19 free fermions in a polyomino of 16 squares

· A B · ·
C D E F G
H I J K L
M N O P ·

A to P are unit squares. Spinless fermions fill the lowest 19 levels λₙ of the continuum −∇² in their union, which has hard walls. Bound each level and the total energy. Which particle numbers close a shell?

Bounds, including those on the gaps between levels, are rounded outwards (lower ones down, upper ones up). Gaps and percentages come from the printed bounds.

With area 16, the Li–Yau bound on the sum is 2π×19²/16 ≥ 141.7. Cutting the region into rectangles, and freeing each side that isn't entirely wall, lowers every level. A rectangle's levels are π² times the sum of (half-waves/length)² along x and y:

piece | size | hard on | levels/π²
AB | 2×1 | left, right, top | (1/2)² + (1/2)² = 1/2; 1 + (1/2)² = 5/4; too high: (1/2)² + (3/2)² = 5/2
CDEFHIJKMNOP | 4×3 | left, bottom | (1/8)² + (1/6)² = 25/576; (3/8)² + (1/6)² = 97/576; (1/8)² + (1/2)² = 17/64; (3/8)² + (1/2)² = 25/64; (5/8)² + (1/6)² = 241/576; (5/8)² + (1/2)² = 41/64; (1/8)² + (5/6)² = 409/576; (7/8)² + (1/6)² = 457/576; (3/8)² + (5/6)² = 481/576; (7/8)² + (1/2)² = 65/64; (5/8)² + (5/6)² = 625/576; (9/8)² + (1/6)² = 745/576; (1/8)² + (7/6)² = 793/576; (7/8)² + (5/6)² = 841/576; (3/8)² + (7/6)² = 865/576; too high: (9/8)² + (1/2)² = 97/64
GL | 1×2 | right, bottom, top | (1/2)² + (1/2)² = 1/2; (1/2)² + 1 = 5/4; too high: (1/2)² + (3/2)² = 5/2

Hard partitions raise every level:

piece | size | levels/π²
AB | 2×1 | (1/2)² + 1 = 5/4; 1 + 1 = 2; too high: (3/2)² + 1 = 13/4
CDEFHIJKMNOP | 4×3 | (1/4)² + (1/3)² = 25/144; (1/2)² + (1/3)² = 13/36; (1/4)² + (2/3)² = 73/144; (3/4)² + (1/3)² = 97/144; (1/2)² + (2/3)² = 25/36; (3/4)² + (2/3)² = 145/144; (1/4)² + 1 = 17/16; 1 + (1/3)² = 10/9; (1/2)² + 1 = 5/4; 1 + (2/3)² = 13/9; (3/4)² + 1 = 25/16; (5/4)² + (1/3)² = 241/144; (1/4)² + (4/3)² = 265/144; 1 + 1 = 2; (5/4)² + (2/3)² = 289/144; too high: (1/2)² + (4/3)² = 73/36
GL | 1×2 | 1 + (1/2)² = 5/4; 1 + 1 = 2; too high: 1 + (3/2)² = 13/4

Crouzeix–Raviart levels μₙ on triangles of diameter at most h give 1/λₙ ≤ 1/μₙ + (0.1893h)² (Liu). This proves λ₂₁ ≥ 20.5, which lets the Lehmann–Goerisch method turn 20 piecewise polynomial Ritz functions into lower bounds. Level by level, there are four lower bounds and two upper ones:

n | ≥ cut | ≥ enclosing 5×4 box | ≥ Liu | ≥ Lehmann | ≤ Ritz | ≤ partitioned
1 | 0.42 | 1.01 | 1.38 | 1.3949 | 1.3950 | 1.72
2 | 1.66 | 2.19 | 2.97 | 2.9945 | 2.9947 | 3.57
3 | 2.62 | 2.86 | 3.73 | 3.7594 | 3.7595 | 5.01
4 | 3.85 | 4.04 | 4.89 | 4.9185 | 4.9186 | 6.65
5 | 4.12 | 4.16 | 6.35 | 6.4153 | 6.4154 | 6.86
6 | 4.93 | 5.94 | 6.74 | 6.7901 | 6.7902 | 9.94
7 | 4.93 | 6.02 | 7.48 | 7.5359 | 7.5360 | 10.49
8 | 6.32 | 6.93 | 9.49 | 9.5992 | 9.5993 | 10.97
9 | 7.00 | 7.13 | 10.56 | 10.6848 | 10.6849 | 12.34
10 | 7.83 | 8.78 | 10.74 | 10.8409 | 10.8411 | 12.34
11 | 8.24 | 9.10 | 11.19 | 11.3294 | 11.3295 | 12.34
12 | 10.02 | 10.26 | 11.95 | 12.0973 | 12.0974 | 14.26
13 | 10.70 | 10.48 | 14.01 | 14.1925 | 14.1927 | 15.43
14 | 12.33 | 11.44 | 14.88 | 15.1001 | 15.1004 | 16.52
15 | 12.33 | 11.86 | 15.41 | 15.6476 | 15.6480 | 18.17
16 | 12.76 | 12.33 | 15.67 | 15.8995 | 15.9000 | 19.74
17 | 13.58 | 13.42 | 16.52 | 16.7696 | 16.7705 | 19.74
18 | 14.41 | 14.82 | 18.51 | 18.8371 | 18.8393 | 19.74
19 | 14.82 | 15.42 | 19.35 | 19.7156 | 19.7209 | 19.81

Below, bracketing sums the cut and partitioned columns, and the finer Liu row and the last row sum theirs. The other rows are separate runs. Rows with a polynomial degree use Lehmann–Goerisch and Ritz, on meshes that are plain or graded towards the re-entrant corners. Liu's totals are compared with the last upper bound.

method | size | total ≥ | total ≤ | gap/upper | time
bracketing | 3 and 3 pieces | 152 | 236 | 36% | –
Liu, h = 0.50 | 366 edges | 170.5 | – | 17% | 70 ms
Liu, h = 0.13 | 6072 edges | 201.8 | – | 1.3% | 1.1 s
degree 2 | 111 functions | no bound, as Ritz value 20 is 23.44 | 216.6 | – | 9 ms
degree 3 | 262 functions | 196.6 | 205.4 | 4.3% | 40 ms
degree 3, graded | 568 functions | 200.1 | 205.1 | 2.4% | 60 ms
degree 5, graded | 2496 functions | 204.522 | 204.534 | 0.0059% | 0.2 s

With λ₂₀ ≥ 19.7390, the lower bounds' mean spacing is 0.965. The widest proved gaps follow twelve particles (at least 2.09, or 2.2 spacings), 17 particles (at least 2.06, or 2.1 spacings) and seven particles (at least 2.06, or 2.1 spacings). Even the narrowest, after 19 particles, is at least 0.018, so all 19 levels are simple.